The saturation field of the spin-½ Heisenberg comb

Each cell n ∈ ℤ has spins aₙ and bₙ of length ½ (ħ = 1), and

H = H₀ − h Sᶻ_total, with H₀ = Σₙ [aₙ·aₙ₊₁ + 0.5 aₙ·bₙ].

Bracket h_sat, the least h at which the polarized state is a ground state.

Upper bounds are rounded up.

The polarized state has ⟨H₀⟩ = 1/4 + 0.5 × 1/4 = 0.375 per cell. A magnon (one spin lowered by a step) of momentum k costs an eigenvalue of h + T, where the Hermitian matrix T has

T_aa = −1.25 + cos k, T_bb = −0.25, T_ab = 0.25.

With u = cos k, det(h + T) = h² + uh − 1.5h − 0.25u + 0.25. This is h(h − 0.5) at k = 0 and h² − 2.5h + 0.5 at k = π. Over all k, the largest root in h occurs at k = π. Below it a magnon lowers the energy, so h_sat ≥ h₁ = (5 + √17)/4 ≈ 2.280776.

For each spin let ν = ½ − Sᶻ and β = S⁺. Then, summing the quadratic form over sites, H = const + β†(h + T)β + V, with

V = Σₙ [ν(aₙ)ν(aₙ₊₁) + 0.5 ν(aₙ)ν(bₙ)].

Every part is nonnegative at h₁, so h_sat = h₁ exactly.

For comparison, H is the sum of the translates of

K = a₁·a₂ + (1/2) a₁·b₁ − h[(1/2) (aᶻ₁ + aᶻ₂) + bᶻ₁],

whose polarized state lies below all its states with 1, 2 and 3 magnons beyond h ≈ 2.319, 0.808 and 0.000, so h_sat ≤ 2.319. Adding to K the best terms that cancel between translates gives 2.28078.

With coupling g on aₙ·bₙ, the cluster b₁…b₃ confirms each h₁ as h_sat to 0.00001:

g | h₁ | reached at
−0.5 | (3 + √17)/4 ≈ 1.7808 | k = π
0.25 | (9 + √65)/8 ≈ 2.1328 | k = π
0.75 | (11 + √73)/8 ≈ 2.4430 | k = π
1 | (3 + √5)/2 ≈ 2.6180 | k = π
1.5 | 3 | k = π
2 | 2 + √2 ≈ 3.4142 | k = π